I–H stretches of H₂I⁺ with 3 quanta

In H₂I⁺, take 2 I–H bonds that share their I atom, and no other motion. With Δrᵢ a bond's extension and Morse parameters a = 1.54 Å⁻¹, let xᵢ = aᵢΔrᵢ ∈ ℝ, pᵢ = −i∂/∂xᵢ and yᵢ = 1 − exp(−xᵢ). Masses, angles and B3LYP/def2-TZVPP force constants, rounded, give in cm⁻¹

H = 40(p₁² + p₂²) − 0.01p₁p₂ + 30600(y₁² + y₂²) + 50y₁y₂.

With eigenvalues E₀ ≤ E₁ ≤ … counted by multiplicity, enclose the cluster E₆ to E₉, in which the bonds share 3 quanta. All claims are about this model, not about experiment.

Bounds, including derived ones and the highest Ritz value, are rounded outwards (lower ones down, upper ones up), and the fraction paid for each cross term is rounded up. Percentages come from the printed numbers.

Uncoupled, the Morse levels are 2212.691(v + ½) − 40(v + ½)². In products of those states the cluster's diagonal energies are 8350.9 for |30⟩, |03⟩; 8511.0 for |21⟩, |12⟩. Moving one quantum gives elements such as ⟨30|H|21⟩ = 1.2 and ⟨21|H|12⟩ = 1.4; for harmonic bonds 1 and 2 with a single quantum it would be −0.005·27.66 + 25/27.66 = 0.8, where 27.66 is √(30600/40). The eigenvalues of this block are the usual local-mode estimate, and are not bounds.

To count levels, pay for each cross term out of its two squares (2|ab| ≤ a² + b²). That leaves 0.999 of the pᵢ² terms and 0.999 of the yᵢ² terms, so H is at least a sum of Morse oscillators with levels 2210.478(v + ½) − 39.96(v + ½)². It gives E₆ ≥ 8342.4, which is 8.47 too low. But it has just 10 states with at most 3 quanta, and the lowest of the others, |04⟩, proves E₁₀ ≥ 10233.2.

That is 1721 above the highest Ritz value in those 10 products, 8512.39, so Temple's inequality, with that Ritz vector's variance, gives E₉ ≥ 8512.38. For the other levels it would divide by spacings inside the cluster. Lehmann's method needs only the outer gap: if (H − λ)(H − 10233.2) is negative on a j-dimensional space, then E_(10−j) > λ. The table gives the distance between Lehmann's and Ritz's bounds before rounding (but with their floating-point margins), for three levels and for the widest in the cluster, which is also given relative to the cluster's spread of 162.

quanta in the basis | functions | E₀ | E₆ | E₉ | widest | widest/spread | time
≤ 3 | 10 | 7.2×10⁻⁷ | 0.0024 | 0.0038 | 0.0042 | 0.0026% | 20 ms
≤ 5 | 21 | 3.8×10⁻⁸ | 0.00025 | 0.00057 | 0.00057 | 0.00035% | 20 ms
≤ 7 | 36 | 4.0×10⁻⁸ | 4.3×10⁻⁶ | 9.5×10⁻⁶ | 9.5×10⁻⁶ | 5.9×10⁻⁶% | 30 ms
≤ 9 | 55 | 5.4×10⁻⁸ | 1.4×10⁻⁷ | 2.1×10⁻⁷ | 2.1×10⁻⁷ | 1.3×10⁻⁷% | 40 ms

The best enclosures are 2192.70675 ≤ E₀ ≤ 2192.70676 and the following. The last column is the Ritz state's weight on products with all quanta in one bond, uncertified.

level | enclosure | block's eigenvalue | which is | weight
E₆ | [8350.86624, 8350.86625] | 8350.86747 | too high | 1.00
E₇ | [8350.86798, 8350.86799] | 8350.86919 | too high | 1.00
E₈ | [8509.64805, 8509.64806] | 8509.64928 | too high | 5×10⁻⁵
E₉ | [8512.38253, 8512.38254] | 8512.38373 | too high | 6×10⁻⁵

The same calculation encloses the lower clusters. The lowest 2 levels of a cluster span [1.4481, 1.4482] with 1 quantum, [0.027610, 0.027630] with 2 and [0.001730, 0.001750] with 3. So for these I–H bonds the span provably shrinks from 1 to 3 quanta.

Gaps and ratios use the printed bounds unless stated. Intermediate decimals and uncertified values are each rounded from full precision.